Bounds on the magnetization curve of the spin-1 Heisenberg antiferromagnet on a bond-depleted body-centred cubic lattice, J = (1, 2/3, 1)

Spins 1 sit on an infinite body-centred cubic lattice with 1/3 of its bonds removed. Its 3D cell has three sites (A, B1, B2), and B1(1,1,0) is B1 shifted by (1,1,0) cells. Each cell's eight bonds form three symmetry classes:
class 1, J₁ = 1: A–B1, A–B1(1,1,0), A–B2, A–B2(−1,−1,0) (making one-dimensional strands)
class 2, J₂ = 2/3: B1–B2(0,0,1), B1–B2(−1,−1,1) (making chains)
class 3, J₃ = 1: A–A(1,0,0), A–A(0,1,0) (making sheets)
H = Σ J Sᵢ·Sⱼ − h Σ Sᶻᵢ counts each bond once, with ħ = 1. Bound the ground-state energy per site e at every h ≥ 0, and the field h* at which all spins become polarized.

Decimal bounds and ranges are rounded outwards (lower ends down, upper ends up). Gaps and the trial energy's size come from the rounded bounds.

Let c₁, c₂, c₃ be the mean of ⟨S·S⟩ over each class, and m that of ⟨Sᶻ⟩, which by site letter is m = (1/3)m(A) + (2/3)m(B). Then e = (4/3)c₁ + (4/9)c₂ + (2/3)c₃ − hm. A piece with total spin T has Tᶻ ≤ T, so any rising line under its levels, plotted against T, is an operator inequality in Tᶻ. Averaged over the piece's symmetry copies, it holds for these means in any state. S₁, S₂, … are a piece's spins as listed, and a sum of spins shares its letter with its quantum number.

The bond A–B1 has levels −2, −1, 1 at T = 0, 1, 2, so c₁ ≥ max[−2, m(A) + m(B) − 2, 2m(A) + 2m(B) − 3].
The bond B1–B2(0,0,1) likewise gives c₂ ≥ max[−2, 2m(B) − 2, 4m(B) − 3].
The bond A–A(1,0,0) likewise gives c₃ ≥ max[−2, 2m(A) − 2, 4m(A) − 3].
(a) On the complete bipartite graph of 2 + 3 sites {A, A(1,1,0), B2, A(1,0,0), B1(1,1,0)}, K = S₁+S₂, L = S₃+S₄+S₅ and T = K+L give K·L = (1/2)T(T+1) − (1/2)L(L+1) − (1/2)K(K+1). Its lowest level for each T is −6, −8, −6, −3, 1, 6 at T = 0, 1, 2, 3, 4, 5, and Tᶻ averages to 3m(A) + 2m(B). So
  4c₁ + 2c₃ ≥ max[−8, 6m(A) + 4m(B) − 10, 9m(A) + 6m(B) − 12, 12m(A) + 8m(B) − 15, 15m(A) + 10m(B) − 19].
(b) On the four-arm star {A, B1, B2, B1(1,1,0), B2(−1,−1,0)}, K = S₂+S₃+S₄+S₅ and T = S₁+K give S₁·K = (1/2)T(T+1) − (1/2)K(K+1) − 1. Its lowest level for each T is −2, −3, −4, −5, −1, 4 at T = 0, 1, 2, 3, 4, 5, and Tᶻ averages to m(A) + 4m(B). So
  4c₁ ≥ max[−5, 4m(A) + 16m(B) − 17, 5m(A) + 20m(B) − 21].
(c) On the eight-arm star {A, B1, B2, A(1,0,0), A(−1,0,0), A(0,1,0), A(0,−1,0), B1(1,1,0), B2(−1,−1,0)}, K = S₂+…+S₉ and T = S₁+K give S₁·K = (1/2)T(T+1) − (1/2)K(K+1) − 1. Its lowest level for each T is −2, −3, −4, −5, −6, −7, −8, −9, −1, 8 at T = 0, 1, 2, 3, 4, 5, 6, 7, 8, 9, and Tᶻ averages to 5m(A) + 4m(B). So
  4c₁ + 4c₃ ≥ max[−9, 40m(A) + 32m(B) − 65, 45m(A) + 36m(B) − 73].
(d) On the square {A, B1(0,0,−1), B2, B2(−1,−1,0)} (opposite corners first), K = S₁+S₂, L = S₃+S₄ and T = K+L give K·L = (1/2)T(T+1) − (1/2)L(L+1) − (1/2)K(K+1). Its lowest level for each T is −6, −5, −3, 0, 4 at T = 0, 1, 2, 3, 4, and Tᶻ averages to m(A) + 3m(B). So
  2c₁ + 2c₂ ≥ max[−6, m(A) + 3m(B) − 6, 2m(A) + 6m(B) − 7, 3m(A) + 9m(B) − 9, 4m(A) + 12m(B) − 12].

Minimizing e under these, with c₁ ≤ 1, c₂ ≤ 1, c₃ ≤ 1, |m(A)| ≤ 1 and |m(B)| ≤ 1, gives a broken line:
h | optimal c₁, c₂, c₃ | optimal m(A), m(B) | e ≥
0 to 1 | −5/4, −7/4, −1 | 1/2, −1/6 | −28/9 − (1/18)h
1 to 7/6 | −5/4, −3/2, −1 | 1/2, 0 | −3 − (1/6)h
7/6 to 7/3 | −5/4, −5/4, −1 | 5/14, 3/14 | −26/9 − (11/42)h
7/3 to 7/2 | −5/4, −1/4, −1 | 1/14, 9/14 | −22/9 − (19/42)h
7/2 to 34/9 | −5/4, 1/8, −1 | 0, 3/4 | −41/18 − (1/2)h
34/9 to 46/9 | −25/24, 1/6, −29/24 | 1/24, 19/24 | −229/108 − (13/24)h
46/9 to 73/12 | −3/4, 2/5, −3/2 | 1/10, 17/20 | −82/45 − (3/5)h
73/12 to 76/9 | −33/68, 11/17, −30/17 | 2/17, 31/34 | −235/153 − (11/17)h
76/9 to 9 | −1/4, 5/7, −10/7 | 2/7, 13/14 | −61/63 − (5/7)h
9 to 92/9 | −11/84, 5/7, −26/21 | 8/21, 13/14 | −43/63 − (47/63)h
92/9 to 38/3 | 1/6, 5/6, −1 | 1/2, 23/24 | −2/27 − (29/36)h
38/3 to 13 | 3/8, 1, −1 | 1/2, 1 | 5/18 − (5/6)h
above 13 | 1, 1, 1 | 1, 1 | 22/9 − h
As e is concave in h, and its slope is at least −1, only the corners need proof, each by a positive combination of the inequalities. For example:
  h = 0: e = (2/9)c₁ + (2/3)(c₁ + c₃) + (4/9)(c₁ + c₂) ≥ −5/18 − 3/2 − 4/3 = −28/9
  h = 46/9: e = (4/9)(c₂ − 4m(B)) + (14/27)(2c₁ + c₃ − 3m(A) − 2m(B)) + (4/27)(c₁ − m(A) − 4m(B)) + (4/27)(c₁ + c₃) ≥ −4/3 − 70/27 − 17/27 − 1/3 = −44/9
  h = 13: e = (2/9)(−m(B)) + (4/9)(c₂ − 4m(B)) + (2/3)(c₃ − 4m(A)) + (1/3)(4c₁ − 5m(A) − 20m(B)) ≥ −2/9 − 4/3 − 2 − 7 = −95/9

Trial states give upper bounds. In the cone state the spins have azimuth 0° at A, 180° at B1, 180° at B2, advancing by 180°, 180° and 180° per cell along the axes, and one polar angle θ. So e ≤ −(22/9) sin²θ + (22/9) cos²θ − h cos θ, which is least at cos θ = (9/88)h, up to 1.
State 1 has all spins up: c₁ = 1, c₂ = 1, c₃ = 1 and m = 1, so e ≤ 22/9 − h.

The pieces are added one at a time below. Gaps are relative to 2.444, the size of the trial energy at h = 0. The last column is what the inequalities allow once e is at most the trial energy, before that is rounded.
h | e ≥ from bonds | with (a) | with (b) | with (c) | with (d) | e ≤ | gap | m over its saturated value
0 | −4.889 | −3.556 | −3.556 | −3.223 | −3.112 | −2.444 (cone) | 27% | ≤ 0.46
2 | −4.889 | −3.778 | −3.778 | −3.556 | −3.413 | −2.648 (cone) | 31% | ≤ 0.68
4 | −5.112 | −4.445 | −4.445 | −4.334 | −4.288 | −3.262 (cone) | 42% | 0.03 to 0.81
6 | −6.223 | −5.556 | −5.482 | −5.423 | −5.423 | −4.285 (cone) | 47% | 0.22 to 0.90
8 | −7.556 | −6.889 | −6.723 | −6.713 | −6.713 | −5.717 (cone) | 41% | 0.39 to 0.97
10 | −8.889 | −8.334 | −8.143 | −8.143 | −8.143 | −7.555 (state 1) | 24% | 0.54 to 1.00
12 | −10.223 | −9.889 | −9.741 | −9.741 | −9.741 | −9.555 (state 1) | 7.6% | 0.71 to 1.00

Above h = 13 the lower bound equals the polarized state's energy, so h* ≤ 13. The cone is lower than that state up to h = 88/9. Small tilts εu, with u = 4, −1, −1 on A, B1, B2 and reversed with each step along the first, second or third axis, do better. As Σ(uᵢ − uⱼ)² is 100, 8 and 128 by class, they change a cell's energy by ε²/2 times hΣSᵢuᵢ² − ΣJSᵢSⱼ(uᵢ − uⱼ)² = 18h − 700/3, which is negative for h < 350/27. So 12.962 ≤ h* ≤ 13.000.